Relaxation rate of a birth–death process with division

A count n = 0, 1, 2, … rises by one at rate b(n) = 0.5 + n (inflow + division) and falls by one at rate d(n) = 2n + 0.5n²/(n² + 25) (decay + sigmoidal predation). Bound the generator's gap Δ, with no cut-off on n.

Bounds are rounded outwards (lower ones down, upper ones up), and the constant B in Hardy's inequality is rounded up. Percentages come from the printed bounds.

For any observable f, the differences f(n+1) − f(n) decay under a tridiagonal matrix whose row n is −d(n), a(n) = b(n) + d(n+1), −b(n+1). Constants drop out, so its lowest level is Δ. A positive trial vector with successive ratios v(n) gives Chen's Barta-type bound Δ ≥ inf κ(n), κ = a(n) − d(n)/v(n−1) − b(n+1)v(n).
With v = 1, κ = (2n⁴ + 4n³ + 102n² + 150n + 1325)/[2(n² + 25)(n² + 2n + 26)], and runs 53/52, 1.05, 1.06, 1.06, 1.05, 1.05, …. Its infimum is the limit n → ∞, so Δ ≥ 1.

From π(n+1)/π(n) = b(n)/d(n+1), the equilibrium π runs 0.712, 0.176, 0.065, 0.026, 0.011, 0.0050, 0.0022, …, with median 0. Hardy's inequality gives Δ ≥ 1/(4B), where B is the largest product of a tail's probability and the resistance Σ1/(πb) between it and the median. From the unrounded π, the largest is 0.288 × 2.81 for n ≥ 1. So Δ ≥ 1/(4 × 0.81) ≥ 0.308.

To force κ ≥ x, take p(n) = b(n+1)v(n) from the pivots p(n) = a(n) − x − b(n)d(n)/p(n−1). Long values of b, d and a are shown to five digits, but used unrounded:
n | b | d | a | p at x = 1.04, rounded down | at 1.05, up
0 | 0.5 | 0 | 131/52 | 1.479 | 1.47
1 | 1.5 | 105/52 | 323/58 | 2.481 | 2.459
2 | 2.5 | 118/29 | 587/68 | 3.492 | 3.446
3 | 3.5 | 417/68 | 959/82 | 4.508 | 4.417
4 | 4.5 | 336/41 | 14.75 | 5.529 | 5.351
5 | 5.5 | 10.25 | 2171/122 | 6.558 | 6.21
6 | 6.5 | 750/61 | 3083/148 | 7.604 | 6.912
7 | 7.5 | 2121/148 | 4247/178 | 8.684 | 7.26
8 | 8.5 | 1456/89 | 5699/212 | 9.829 | 6.679
9 | 9.5 | 3897/212 | 29.9 | 11.09 | 2.704
10 | 10.5 | 20.4 | 9611/292 | 12.55 | −47.35
11 | 11.5 | 6545/292 | 35.926 | 14.34 | –
12 | 12.5 | 4128/169 | 38.936 | 16.6 | –
13 | 13.5 | 26.436 | 41.943 | – | –
As p(12) ≥ (6/5)b(13), continue with v = 6/5. Then κ(13 + j) − 1.04 ≥ (40j⁵ + 2603j⁴ + 69642j³ + 952844j² + 6656814j + 18956307)/[300(j² + 26j + 194)(j² + 28j + 221)] ≥ 0, so Δ ≥ 1.04. The pivot −47.35 shows that a finite block has a level at or below 1.05, so Δ ≤ 1.05.

The same two tests, with x optimized:
pivots kept | tail v | Δ ≥ | Δ ≤ | width over the best upper bound | seconds
3 | 51/50 | 1.024 | 1.42 | 38% | 0.1
6 | 51/50 | 1.0381 | 1.118 | 7.7% | 0.1
9 | 51/50 | 1.04085 | 1.058 | 1.6% | 0.1
13 | 51/50 | 1.04144 | 1.0432 | 0.17% | 0.09
16 | 51/50 | 1.04149 | 1.04180 | 0.030% | 0.1
19 | 51/50 | 1.04150 | 1.04156 | 0.0058% | 0.1
22 | 51/50 | 1.04150 | 1.04152 | 0.0019% | 0.09

So 1.04150 ≤ Δ ≤ 1.04152, a width of 0.0019% of the upper bound. Hardy reaches 30% of that bound, and v = 1 reaches 96%. The test function n has ⟨b⟩/Var n ≈ 0.984/0.945, about 1.00 times that bound (uncertified).